Ground-state energy of soft matter in 6 dimensions with the double-Gaussian potential exp(−2r²) − 0.5 exp(−8r²)

Identical classical particles lie in 6 dimensions at mean density 1, with the pair energy v(r) = exp(−2r²) − 0.5 exp(−8r²). They may coincide. Bound e₀, the infimum of the energy per particle e over all periodic configurations, with any cell and any number of particles in it.

Bounds are rounded outwards (lower ones down, upper ones up). Unless stated otherwise, gaps come from the printed bounds, and shares of the gap are rounded so that they add up.

Poisson summation gives, for any smooth and rapidly falling radial h,
e = [ĥ(0) − h(0)]/2 + ½ Σ n (v − h)(r) + ½ Σ m ĥ(k),
where n is the mean number of partners at distance r, m ≥ 0 is the Bragg intensity at |k| > 0 (1 for each reciprocal vector of a lattice), and transforms use exp(−2πik·x). The first term is Cohn and Kumar's bound if h ≤ v and ĥ ≥ 0. Numerically v̂(0) = 3.8455, and v̂ dips to −0.0028 at k = 1.30, so h = v isn't allowed. The E₆* crystal has its first Bragg shell at 1.290, and putting that at the dip would take (1.290/1.30)⁶ = 0.95 particles per site.

The best trial crystal from a wider scan, and four of its rivals, with each pair on a site costing v(0) = 0.5. Both v and e use the unrounded r, and e covers all shells, with the tail bounded.
crystal | per site | first three r (n) on other sites | v(r) | e, at most
E₆* | 2 | 1.42 (108), 1.74 (144), 2.246 (864) | 0.0177, 0.00235, 4.16×10⁻⁵ | 1.3941
E₆ | 2 | 1.449 (144), 2.049 (540), 2.509 (1440) | 0.0150, 0.000226, 3.41×10⁻⁶ | 1.3972
D₆⁺ | 2 | 1.375 (64), 1.587 (120), 2.1 (384) | 0.0228, 0.00648, 0.000148 | 1.4087
E₆* | 3 | 1.52 (162), 1.861 (216), 2.403 (1296) | 0.00986, 0.000980, 9.66×10⁻⁶ | 1.4116
E₆ | 3 | 1.55 (216), 2.192 (810), 2.684 (2160) | 0.00820, 6.72×10⁻⁵, 5.51×10⁻⁷ | 1.4134

A certificate of degree 3. With x = 0.8πr² and y = πk²/0.8, the transform takes x, x², x³ times e⁻ˣ to 3 − y, 12 − 8y + y², 60 − 60y + 15y² − y³ times 0.8^(−3) e⁻ʸ. So
h = (0.499 + 0.128x + 0.0725x² − 0.00228x³) e⁻ˣ has
ĥ = 0.8^(−3) (1.6162 − 0.5712y + 0.0383y² + 0.00228y³) e⁻ʸ.
Interval arithmetic proves h ≤ v and ĥ ≥ 0. It's nearly tight at r = 0 (v = 0.5000, h = 0.4990), r = 1.63 (v = 0.004923, h = 0.004919) and k = 1.15 (ĥ = 2.3×10⁻⁵). With ĥ(0) = 3.1566 it gives e₀ ≥ 1.328.

Higher degrees, verified in the same way, with the best of five widths. Gaps are relative to the correlation energy, 0.5287, by which the upper bound undercuts the 1.9228 of uncorrelated particles. The shells (uncertified) are the first with a weight over 0.001 in the relaxed optimum, the cheapest n, m ≥ 0 that obey Poisson's formula to that degree. No configuration need have them.
degree | x/πr² | r (n) | k (m) | lower bound | gap | seconds (for that width)
3 | 0.8 | 0 (1.82), 1.629 (353) | 1.148 (119) | 1.3317 | 12% | 0.02
7 | 0.8 | 0 (1.46), 1.537 (222), 2.344 (1826) | 1.138 (89.8), 1.729 (701) | 1.3649 | 5.5% | 0.04
15 | 0.8 | 0 (1.39), 1.522 (205), 2.252 (1160) | 1.137 (85.5), 1.683 (483) | 1.3700 | 4.6% | 0.06
27 | 0.8 | 0 (1.39), 1.52 (204), 2.246 (1118) | 1.137 (85.3), 1.68 (468) | 1.3703 | 4.5% | 0.1
41 | 1.2 | 0 (1.39), 1.52 (204), 2.246 (1116) | 1.137 (85.3), 1.68 (467) | 1.3703 | 4.5% | 0.3
So 1.3703 ≤ e₀ ≤ 1.3941.

The gap, from unrounded values, shell by shell in the best trial state:
shell | n or m | share of gap
r = 0 | 1 | under 0.1%
r = 1.42 | 108 | 51.6%
r = 1.74 | 144 | 40.8%
k = 1.15 | 72 | 1.5%
k = 1.626 | 270 | 2.6%
k = 1.991 | 720 | 0.8%
Farther shells supply 2.7%.

The last h also proves e₀ ≥ 1.6203ρ − 0.25 at every density ρ. If no two particles are closer than r₀, h ≤ v is only needed beyond it, and degree 41 gives e ≥ 1.3751 for r₀ = 0.05, e ≥ 1.3881 for r₀ = 0.1 and e ≥ 1.4255 for r₀ = 0.2. So no configuration that keeps all particles 0.2 apart can reach e₀.